The third light-hole miniband of a GaAs/AlGaAs superlattice with seven layers in 33 nm

At zero in-plane momentum, a light hole's envelope u(z) has H = −(d/dz) p (d/dz) + V, with p = (38.1/m) meV nm² for a relative mass m. These model layers repeat without end:

layer | material | d (nm) | V (meV) | m
1 | Al0.3Ga0.7As | 1 | 150 | 0.12
2 | GaAs | 10 | 0 | 0.09
3 | Al0.1Ga0.9As | 2.5 | 50 | 0.1
4 | Al0.2Ga0.8As | 1.5 | 100 | 0.11
5 | GaAs | 7 | 0 | 0.09
6 | Al0.3Ga0.7As | 1 | 150 | 0.12
7 | Al0.1Ga0.9As | 10 | 50 | 0.1

Enclose miniband 3 for all Bloch vectors, in meV.

All bounds are rounded outwards (lower ones down, upper ones up). Widths, gaps and percentages come from the printed bounds.

A free (Neumann) cut lets u jump, so it can only lower the levels. A hard (Dirichlet) one forces u = 0, and can only raise them. Neither leaves any dependence on the Bloch vector. Cutting all seven interfaces leaves boxes with levels V + p(jπ/d)², from j = 0 if free and j = 1 if hard. Here p ≈ 317.5, 423.3, 381, 346.4, 423.3, 317.5, 381 and pπ²/d² ≈ 3134, 41.8, 602, 1519, 85.3, 3134, 37.6. Rounded outwards, the free levels start 0, 0, 41, 50 and the hard ones 42, 86, 88, 168.

Cutting through the middles of layers 1, 4 and 6 leaves three wells.

between layers | lowest free levels ≥ | lowest hard levels ≤
1 and 4 | 12.3, 53.9, 119.7 | 23.9, 94.1
4 and 6 | 15.2, 94.1 | 57.8, 232.2
6 and 1 | 57.4 | 80.2, 170.8

Sorted, these put miniband 3 in [53.9, 80.2] and miniband 4 above 57.4, which doesn't separate them.

Each level is certified by a count. A layer's solution with end values u and w gives ⟨H − E⟩ = a(u² + w²) − 2buw, where q = √(|E − V|/p), a = pq cot qd and b = pq/sin qd (hyperbolic if E < V). Adding these forms gives an exact Schur complement, a cyclic matrix in which neighbouring interfaces couple by −b (the last by +b if u is antiperiodic). So the levels below E number Σ ⌊qd/π⌋, over layers with E > V, plus that matrix's negative pivots (Wittrick–Williams).

By Floquet theory the bottom of miniband 3 is the third periodic level. At E = 59.1, with p and q unrounded in the later columns:

layer | E − V | q | qd | a | b
1 | −90.9 | 0.5351 | 0.535 | 347.24 | 302.84
2 | 59.1 | 0.3736 | 3.736 | 233.80 | −282.28
3 | 9.1 | 0.1545 | 0.386 | 144.74 | 156.26
4 | −40.9 | 0.3436 | 0.515 | 251.01 | 220.99
5 | 59.1 | 0.3736 | 2.615 | −272.38 | 314.97
6 | −90.9 | 0.5351 | 0.535 | 347.24 | 302.84
7 | 9.1 | 0.1545 | 1.545 | 1.49 | 58.90

From the interface before layer 1, the diagonal is 348.73, 581.04, 378.54, 395.75, −21.37, 74.86, 348.73 and the corner entry −58.90. These rounded entries have pivots 349, 318, 128, 205, −260, 457, 5.0, of the same signs as the exact ones, so the count is 1 + 1 = 2 and the bottom is above 59.1.

The top of miniband 3 is the third antiperiodic level. At E = 64.2:

layer | E − V | q | qd | a | b
1 | −85.8 | 0.5198 | 0.520 | 345.60 | 303.64
2 | 64.2 | 0.3894 | 3.894 | 176.01 | −241.16
3 | 14.2 | 0.1931 | 0.483 | 140.38 | 158.48
4 | −35.8 | 0.3215 | 0.482 | 248.54 | 222.20
5 | 64.2 | 0.3894 | 2.726 | −373.57 | 408.32
6 | −85.8 | 0.5198 | 0.520 | 345.60 | 303.64
7 | 14.2 | 0.1931 | 1.931 | −27.67 | 78.58

From the interface before layer 1, the diagonal is 317.93, 521.61, 316.39, 388.92, −125.03, −27.97, 317.93 and the corner entry 78.58. These rounded entries have pivots 318, 232, 65.3, 4.3, −11702, −13.7, 214, of the same signs as the exact ones, so the count is 1 + 2 = 3 and the top is below 64.2.

Bisecting on the same count gives the levels for each choice of cut:

cut at | bottom ≥ | top ≤ | excess over the last row's width | time
every interface | 41 | 88 | 848% | –
every barrier | 53.9 | 80.2 | 430% | 0.4 s
middle of layer 1 only | 58.9 | 71.8 | 160% | 92 ms on average
middle of layer 2 only | 31.3 | 64.5 | 569% | –
middle of layer 3 only | 55.6 | 67.0 | 130% | –
middle of layer 4 only | 57.29 | 64.44 | 44% | –
middle of layer 5 only | 30.6 | 72.2 | 739% | –
middle of layer 6 only | 58.19 | 64.19 | 21% | –
middle of layer 7 only | 58.49 | 67.06 | 73% | –
no cut | 59.18 | 64.14 | – | 87 ms

The free cut in layer 4 loses about 1.9 at the bottom. Adding γu² just after it and subtracting γu² just before it changes nothing in the uncut crystal, but makes the bound 58.75 at γ = −43, 59.18 at γ = −86 and 57.25 at γ = −170 meV nm. These γ are chosen from the uncut crystal's edge state, as about half, once and twice its p(du/dz)/u ≈ −86.3 there.

With no cut, the bottom is also at most 59.19 and the top at least 64.13, so the width lies in [4.94, 4.96]. Miniband 2 ends in [30.58, 30.59], so the gap below lies in [28.59, 28.61]. Miniband 4 starts in [72.24, 72.25], so the gap above lies in [8.10, 8.12].